Replacing the long-range repulsion in a 14-dot piece of the square lattice by a short-range lower bound

The dots, with one orbital each, lie on a square grid:

             1
 2   3   4   5   6   7   8
 9  10  11      12  13  14

The 17 nearest-neighbour bonds are 2–3–…–8, 9–10–11, 12–13–14, 1–5, 2–9, 3–10, 4–11, 6–12, 7–13 and 8–14. The Hamiltonian is H = −t Σ hᵢⱼ + U Σ nᵢ↑nᵢ↓ + Σ Vᵢⱼnᵢnⱼ, where hᵢⱼ = Σσ (c†ᵢσ cⱼσ + h.c.) hops along a bond. Here t = 1 and U = 6, so energies are in units of t. The last sum has each pair of dots once. At r spacings apart, Vᵢⱼ is 2/r rounded to 0.01.

E₀ is the lowest energy of this finite extended Hubbard model with three electrons. How much of the repulsion can a short-range model keep, while staying below it as an operator?

Bounds are rounded outwards (lower ones down, upper ones up), and the uniform repulsion W is rounded down. Errors come from the printed numbers.

Up to one-body terms the repulsion is ½Σᵢⱼ Vᵢⱼnᵢnⱼ, with Vᵢᵢ = U. Some of its rows are:
dot 1: 6.00, 0.63, 0.89, 1.41, 2.00, 1.41, 0.89, 0.63, 0.55, 0.71, 0.89, 0.89, 0.71, 0.55
dot 2: 0.63, 6.00, 2.00, 1.00, 0.67, 0.50, 0.40, 0.33, 2.00, 1.41, 0.89, 0.49, 0.39, 0.33
dot 3: 0.89, 2.00, 6.00, 2.00, 1.00, 0.67, 0.50, 0.40, 1.41, 2.00, 1.41, 0.63, 0.49, 0.39
dot 4: 1.41, 1.00, 2.00, 6.00, 2.00, 1.00, 0.67, 0.50, 0.89, 1.41, 2.00, 0.89, 0.63, 0.49
dot 5: 2.00, 0.67, 1.00, 2.00, 6.00, 2.00, 1.00, 0.67, 0.63, 0.89, 1.41, 1.41, 0.89, 0.63
dot 9: 0.55, 2.00, 1.41, 0.89, 0.63, 0.49, 0.39, 0.33, 6.00, 2.00, 1.00, 0.50, 0.40, 0.33

Put xᵢ = nᵢ − ρᵢ, with ρ = (0.08, 0.22, 0.26, 0.22, 0.24, 0.22, 0.26, 0.22, 0.24, 0.27, 0.13, 0.13, 0.27, 0.24) rounded from the symmetry-averaged density of H's numerical ground state and adjusted so that Σxᵢ = 0; all eigenvalues below are on such neutral vectors. If V − W is positive semidefinite on them, dropping ½x·(V − W)x can only lower the energy. This is Onsager's argument, and it leaves the repulsion W and a one-body potential. The simpler model's ground state, tried in the full H, also gives an upper bound. A uniform on-site W can be as large as V's least eigenvalue, 3.157, whose charge pattern is (0.02, 0.21, −0.37, 0.36, −0.28, 0.36, −0.37, 0.21, −0.18, 0.28, −0.18, −0.18, 0.28, −0.18). With W = 3.15, the dropped term's mean in H's numerical ground state is spread over V's eigenvectors as follows.

eigenvalue v | ⟨x²⟩ along it | ½(v − 3.15)⟨x²⟩
3.157 | 0.2363 | 0.001
3.217 | 0.2333 | 0.008
3.496 | 0.2324 | 0.040
3.843 | 0.2010 | 0.070
3.940 | 0.1766 | 0.070
3.947 | 0.2299 | 0.092
4.177 | 0.1858 | 0.095
4.705 | 0.2039 | 0.159
4.820 | 0.2132 | 0.178
5.530 | 0.1390 | 0.165
5.739 | 0.1616 | 0.209
7.569 | 0.0969 | 0.214
10.775 | 0.0513 | 0.196

A small semidefinite program then chooses, for each of three ranges, a W that is positive semidefinite on neutral vectors and makes that mean nearly least, and V − W ⪰ 0 is checked exactly after rounding. The table has one entry of each symmetry class where some W isn't 0.

dot or pair | V | W on-site | W up to one bond | W up to two bonds
1 | 6.00 | 4.52 | 3.58 | 4.73
2 | 6.00 | 3.43 | 4.97 | 5.20
3 | 6.00 | 2.91 | 4.10 | 4.85
4 | 6.00 | 3.01 | 4.40 | 4.66
5 | 6.00 | 3.23 | 4.04 | 4.78
9 | 6.00 | 3.48 | 4.78 | 5.31
10 | 6.00 | 2.95 | 3.96 | 4.90
11 | 6.00 | 3.64 | 4.41 | 4.64
1–5 | 2.00 | 0 | 0.36 | 1.01
2–3 | 2.00 | 0 | 0.68 | 1.07
2–9 | 2.00 | 0 | 0.97 | 1.27
3–4 | 2.00 | 0 | 0.58 | 0.82
3–10 | 2.00 | 0 | 0.10 | 0.94
4–5 | 2.00 | 0 | 0.56 | 0.88
4–11 | 2.00 | 0 | 0.66 | 0.71
9–10 | 2.00 | 0 | 0.54 | 1.16
10–11 | 2.00 | 0 | 0.65 | 0.89
1–4 | 1.41 | 0 | 0 | 0.39
2–4 | 1.00 | 0 | 0 | 0.04
2–10 | 1.41 | 0 | 0 | 0.50
3–5 | 1.00 | 0 | 0 | 0.10
3–9 | 1.41 | 0 | 0 | 0.56
3–11 | 1.41 | 0 | 0 | 0.31
4–6 | 1.00 | 0 | 0 | 0.14
4–10 | 1.41 | 0 | 0 | 0.26
5–11 | 1.41 | 0 | 0 | 0.28
9–11 | 1.00 | 0 | 0 | 0.15

Each interacting model's energy is certified by Cholesky factorization in every spin sector, in about 0.2 s. The best determinant found gives −4.461, which is 0.196 above the last row's upper bound. Errors are measured from that bound, as shares of this correlation energy.

W | largest eigenvalue of V − W | dropped term's mean in H's state | Σ⟨nᵢ↑nᵢ↓⟩ in the simpler model | E₀ ≥ | E₀ ≤ | lower bound's error
none (Hartree) | 10.78 | 5.215 | 0.15 | −10.211 | −4.085 | 2834%
uniform on-site | 7.63 | 1.497 | 0.06 | −6.260 | −4.530 | 818%
on-site | 7.59 | 1.395 | 0.06 | −6.171 | −4.525 | 772%
up to one bond | 5.07 | 0.420 | 0.04 | −5.113 | −4.616 | 233%
up to two bonds | 2.81 | 0.173 | 0.03 | −4.835 | −4.653 | 91%
all of V | 0.00 | 0.000 | 0.03 | −4.658 | −4.657 | –

Cutting V off in the fluctuations x, while keeping the one-body potential, isn't safe. Taking U alone or U and the bonds' Vᵢⱼ as W leaves least eigenvalues of −2.84 and −2.39 in V − W, and gives energies of about −2.858 and −4.097, both above E₀.